Heat-bath dynamics of the Blume–Emery–Griffiths chain

Each site of an infinite chain has a spin +, 0 or −. A configuration's weight has a factor 4 for each bond ++ or −−, 1/2 for each bond +− or −+, 1/2 for each spin 0 and 2 for each spin +. At rate 1 each site is redrawn given all the others. Bound the generator's gap Δ in equilibrium.

All bounds are rounded outwards (lower ones down, upper ones up). The percentage width comes from the printed bounds.

Minus the generator is H = Σhᵢ, with projectors hᵢ = 1 − (conditional average over site i). In each context, with a dot for that site, the odds of +:0:− are
128:2:1 in +·+
16:1:1 in +·0 0·+
8:1:4 in +·− −·+
4:1:2 in 0·0
2:1:8 in 0·− −·0
1:1:32 in −·−

Path coupling gives Δ ≥ κ if a one-site difference between two copies always heals faster, by κ, than it spreads. The difference heals at rate 1, and spreads at the total variation by which it shifts a neighbour's law. When the site beyond is +, 0, −, that is:
difference | either side | worst total
+/0 | 104/1179, 20/63, 62/143 | 124/143
+/− | 616/1703, 70/99, 140/221 | 140/99
0/− | 32/117, 34/77, 40/187 | 68/77
So κ = 1 − 140/99 = −41/99, which fails.

On 2 free sites (in parentheses) between fixed ones, the slowest blocks of H are
+(++,+0,+−,0+,00,0−,−+,−0,−−)0 (and 1 more with this spectrum): eigenvalues 0, 0.532, 0.954, 1.05, 1.47, …
0(++,+0,+−,0+,00,0−,−+,−0,−−)0: [[308,−77,−77,−77,0,0,−77,0,0], [−1232,1903,−77,0,−198,0,0,−396,0], [−1232,−77,2443,0,0,−126,0,0,−1008], [−1232,0,0,1903,−198,−396,−77,0,0], [0,−792,0,−792,2376,−396,0,−396,0], [0,0,−252,−792,−198,2250,0,0,−1008], [−1232,0,0,−77,0,0,2443,−126,−1008], [0,−792,0,0,−198,0,−252,2250,−1008], [0,0,−252,0,0,−126,−252,−126,756]]/1386, characteristic polynomial x(x − 2)⁴(693x² − 860x + 202)(693x² − 1912x + 1254), eigenvalues 0, 0.315, 0.926, 1.07, 1.69, …
0(++,+0,+−,0+,00,0−,−+,−0,−−)− (and 1 more with this spectrum): eigenvalues 0, 0.346, 0.942, 1.06, 1.65, …
−(++,+0,+−,0+,00,0−,−+,−0,−−)−: characteristic polynomial x(x − 2)⁴(2431x² − 3288x + 927)(2431x² − 6436x + 4075), eigenvalues 0, 0.401, 0.952, 1.05, 1.60, …

A short certificate, checked exactly, is M = 0.3{h₁,h₂} + 0.4{h₂,h₃} + 0.3{h₃,h₄} + 0.5{h₁,h₃} + 0.5{h₂,h₄} + {h₁,h₄} + ΣᵢΣ_P aᵢ(P) Pᵢ ≥ 0, where h = ΣP, with one projector P for each context:
context | a₁, a₂, a₃, a₄ | 1 − Σa
+·+ | 0.2, 0.2, 0.25, 0.32 | 0.03
+·0 | 0.1, 0.3, 0.3, 0.27 | 0.03
+·− | 0.07, 0.3, 0.4, 0.2 | 0.03
0·+ | 0.3, 0.3, 0.3, 0.07 | 0.03
0·0 | 0.15, 0.3, 0.3, 0.22 | 0.03
0·− | 0.15, 0.35, 0.4, 0.07 | 0.03
−·+ | 0.23, 0.4, 0.28, 0.06 | 0.03
−·0 | 0.06, 0.4, 0.36, 0.15 | 0.03
−·− | 0.1, 0.4, 0.4, 0.07 | 0.03
The anticommutators have total weight 1 at each distance up to 3, as in H², and farther terms commute and have products ≥ 0. So the translates of M add up to at most H² − 0.03H, and Δ ≥ 0.03.

The transfer matrix on +, 0, − is [[16,1,1], [4,1,2], [2,1,8]]/2. From 4x³ − 50x² + 144x − 35 = 0 its top eigenvalue is 8.280, with left vector (1, 0.07287, 0.1339) and right (1, 0.2915, 0.2677). Unrounded, these give P(++) = 0.914, P(+0) = 0.0167, P(+−) = 0.0153, P(0+) = 0.0167, P(00) = 0.00121, P(0−) = 0.00223, P(−+) = 0.0153, P(−0) = 0.00223, P(−−) = 0.0164, which add up to 1 before rounding.

Upper bounds. A test function Σₓe^(ikx)uₓ gives Δ ≤ f/S, its Dirichlet form over its variance, per site. Below, [w] is 1 where the string w occurs and 0 elsewhere. For u = [−] at k = 0, f sums probability × rate × |change|² over one direction of each move that contributes: +(−→+)+ 0.006900 × 128/131 × 1; +(−→+)0 0.001006 × 8/9 × 1; +(−→+)− 0.007389 × 8/13 × 1; +(−→0)+ 0.006900 × 2/131 × 1; +(−→0)0 0.001006 × 1/18 × 1; +(−→0)− 0.007389 × 1/13 × 1; 0(−→+)+ 0.001006 × 8/9 × 1; 0(−→+)0 0.0001466 × 4/7 × 1; 0(−→+)− 0.001077 × 2/11 × 1; 0(−→0)+ 0.001006 × 1/18 × 1; 0(−→0)0 0.0001466 × 1/7 × 1; 0(−→0)− 0.001077 × 1/11 × 1; −(−→+)+ 0.007389 × 8/13 × 1; −(−→+)0 0.001077 × 2/11 × 1; −(−→+)− 0.007913 × 1/34 × 1; −(−→0)+ 0.007389 × 1/13 × 1; −(−→0)0 0.001077 × 1/11 × 1; −(−→0)− 0.007913 × 1/34 × 1. S is the Fourier sum of the covariances at all distances, and both come from unrounded values. The best few distinct bounds from each length of string, with k the best multiple of π/2 or π/3 for each u:
u | mean | covariance at distance 0, 1, … | k | S | f | Δ ≤
spin | 0.912 | 0.148, 0.0679, 0.0323 | 0 | 0.408 | 0.0928 | 0.228
[+] | 0.946 | 0.0511, 0.0191, 0.00897 | 0 | 0.124 | 0.0360 | 0.291
[−] | 0.0339 | 0.0328, 0.0152, 0.00726 | 0 | 0.09099 | 0.02014 | 0.222
[0] − [−] | −0.0138 | 0.0538, 0.0129, 0.00577 | 0 | 0.1017 | 0.04319 | 0.425
[++] | 0.914 | 0.0786, 0.0477, 0.0179 | 0 | 0.2417 | 0.09585 | 0.397
[−−] | 0.0164 | 0.0161, 0.00764, 0.00355 | 0 | 0.04499 | 0.01268 | 0.282
[+++] | 0.883 | 0.103, 0.0733, 0.0445 | 0 | 0.4021 | 0.1897 | 0.472
[−−−] | 0.00791 | 0.00785, 0.00376, 0.00178 | 0 | 0.0221 | 0.00726 | 0.329
Optimizing u on 2, 3, 4, 5 sites (6, 18, 54, 162 parameters, 0.2 s) gives Δ ≤ 0.208, 0.196, 0.190, 0.186 at k = 0.

Lower bounds. Let εₘ be the least nonzero level of m consecutive terms with the worst fixed boundary. Terms more than 1 apart commute, so their products are ≥ 0, and ‖h‖ ≤ 1. Squaring the block and adding its translates, as Knabe did, then gives Δ ≥ (mεₘ − 1)/(m − 1), which no length below makes positive. More flexibly, a semidefinite program makes Σᵢⱼhᵢhⱼ/(m − |i − j|) − γΣhᵢ/m + Y⊗1 − 1⊗Y ≥ 0 on the block, where Y acts on the excited states of m − 1 terms, within each class of strings that they connect. Over all translates Y cancels and only distant products are missing, so H² ≥ γH and Δ ≥ γ.
m | largest matrix | εₘ ≥ | that boundary | unknowns in Y | γ | seconds
2 | 9 | 0.3146 | 0…0 | 27 | fails (≈ −0.044) | 0.02
3 | 27 | 0.1969 | 0…− | 324 | 0.0233 | 0.1
4 | 81 | 0.1337 | −…− | 3159 | 0.0625 | 11
5 | 243 | 0.1050 | −…− | – | not run | 0.2

What mattered at m = 3. Each version of that inequality is limited by a worst block state (uncertified), whose products at distance 0, 1, … add up to about the best γ, in units of its energy. With Y = 0 it has 25, 50, 25% of its energy on successive terms (averaged over degenerate states), whereas Y forces equal shares.
version | % of its energy in the leading contexts | products by distance | γ
Y = 0 | +·−: 23.4, −·+: 23.4, 0·−: 14.1, −·0: 14.1, the rest: 25.0 | 1.000, −1.208, 0.012 | none
no products beyond distance 1 | −·−: 30, +·−: 26, −·+: 26, 0·−: 6, the rest: 12 | 1.000, −1.039 | none
full | +·−: 29, −·+: 29, −·−: 24, 0·−: 6, the rest: 12 | 1.0000, −1.0072, 0.0306 | 0.0233

So 0.0625 ≤ Δ ≤ 0.186, a width of 66% of the upper bound.